Consistent marginals for the quantum East model

Each site n ∈ ℤ has a spin ½, with Pauli matrices Xₙ, Yₙ, Zₙ, and

H = Σₙ [−Xₙ + ZₙXₙ₊₁ − 0.75 Zₙ].

Bound the ground-state energy per site, e, by requiring a cluster's density matrix to look translation invariant.

Gaps and percentages come from the printed, rounded numbers, unless stated otherwise.

On sites 1, 2, 3, sharing each term equally among its copies gives

K = −(1/3) (X₁ + X₂ + X₃) + (1/2) (Z₁X₂ + Z₂X₃) − (1/4) (Z₁ + Z₂ + Z₃),

whose translates add up to H. The lowest of the 8 levels of K is −1.25364. So e ≥ −1.2537 (bounds are verified and rounded outwards). Averaged over translations, the true state has the same reduced density matrix (marginal) on sites 1, 2 and on 2, 3, and minimizing ⟨K⟩ under that condition raises the bound to −1.0483. To see what matters, each row below requires one more operator to have the same mean on all its copies in the cluster. Each was picked for its gain and simplicity, from up to 13 tried at that step.

operator | copies' means in the previous optimal density matrix | e ≥ | part of the full gain so far
Zₙ | −0.41, −0.32, 0.58 | −1.0866 | 81%
Xₙ | 0.82, 0.27, −0.18 | −1.04851 | 99.9%

The multipliers of these conditions add terms that cancel between translates. Rounded, they give the certificate

K′ = −0.7 X₂ − 0.3 X₃ + 0.5 Z₁X₂ + 0.5 Z₂X₃ − 0.46 Z₁ − 0.33 Z₂ + 0.04 Z₃.

The lowest of the 8 levels of K′ is −1.05594. So e ≥ −1.0560. The last row's −1.04851 uses the multipliers before rounding, and the full −1.0483 uses all the conditions, in separate certificates.

On sites 1…4, equal shares give −1.1943, and equal marginals on 1, 2, 3 and on 2, 3, 4 give −1.04034.

operator | copies' means in the previous optimal density matrix | e ≥ | part of the full gain so far | lost if only this row is dropped (from unrounded values)
Zₙ | −0.32, −0.46, −0.18, 0.64 | −1.0547 | 91% | 94%
Xₙ | 0.92, 0.81, 0.78, 0.81 | −1.0437 | 98% | 8%
ZₙZₙ₊₁ | −0.13, −0.02, −0.11 | −1.0410 | 99.6% | 2%

Rounded, the multipliers of these conditions give

K″ = −0.36 X₂ − 0.54 X₃ − 0.1 X₄ + 0.33 Z₁X₂ + 0.34 Z₂X₃ + 0.33 Z₃X₄ − 0.33 Z₁ − 0.24 Z₂ − 0.18 Z₃ − 0.04 Z₁Z₂ + 0.05 Z₂Z₃ − 0.01 Z₃Z₄.

The lowest of the 16 levels of K″ is −1.0502. So e ≥ −1.0502. The last row's −1.0410 uses the multipliers before rounding, and the full −1.04034 uses all the conditions, in separate certificates.

Matrix-product states of bond dimension χ give e ≤ −1.039739 (χ = 2) and −1.039823 (χ = 4 to 32). The best product state found has −1.025824, so the correlation energy is about 0.013999. The table's three lower bounds impose no condition, equal means for the terms of H, and equal marginals. The gap from the third to −1.039823 is given relative to the correlation energy.

cluster | states | no condition | terms of H | marginals | gap | time
1, 2 | 4 | −1.416 | −1.089 | −1.089 | 351% | 0.4 s
1, 2, 3 | 8 | −1.2537 | −1.0483 | −1.0483 | 61% | 0.02 s
1…4 | 16 | −1.1943 | −1.0416 | −1.04034 | 3.7% | 0.02 s
1…5 | 32 | −1.161 | −1.0409 | −1.039840 | 0.12% | 0.05 s
1…6 | 64 | −1.139 | −1.04053 | −1.039837 | 0.10% | 0.2 s
1…7 | 128 | −1.124 | −1.04034 | −1.039828 | 0.036% | 3 s

Hence −1.039828 ≤ e ≤ −1.039823. The lower bound comes from the marginals on sites 1…7, by a separate certificate that is not printed. On sites 1…7, operators outside H close 99% of the gap left at −1.04034.

uncertified mean | optimum on 3 spins | on 7 | trial state
Xₙ | 0.879 | 0.941 | 0.941
ZₙXₙ₊₁ | −0.351 | −0.289 | −0.289
Zₙ | −0.243 | −0.252 | −0.252

The optimum has entropy under 0.01 bits on sites 1, 2, 3 but 0.26 on 1, 2, a drop that no translation-invariant state can have. On 1…7 the drop is 0.10 bits.

With coefficient g on O = Zₙ, equal marginals within sites 1…6 and freshly optimized trial states with χ ≤ 16 give:

g | e ≥ | e ≤ | product state | gap | ⟨O⟩ at the optimum | in the trial state
−0.375 | −1.165395 | −1.165393 | −1.134038 | 0.0064% | −0.404 | −0.404
−0.75 | −1.039837 | −1.039823 | −1.025824 | 0.10% | −0.253 | −0.252
−1.125 | −1.125001 | −1.124999 | −1.125000 | too little correlation energy | 1.000 | 1.000
−1.5 | −1.500001 | −1.499999 | −1.500000 | too little correlation energy | 1.000 | 1.000
−2.25 | −2.250001 | −2.249999 | −2.250000 | too little correlation energy | 1.000 | 1.000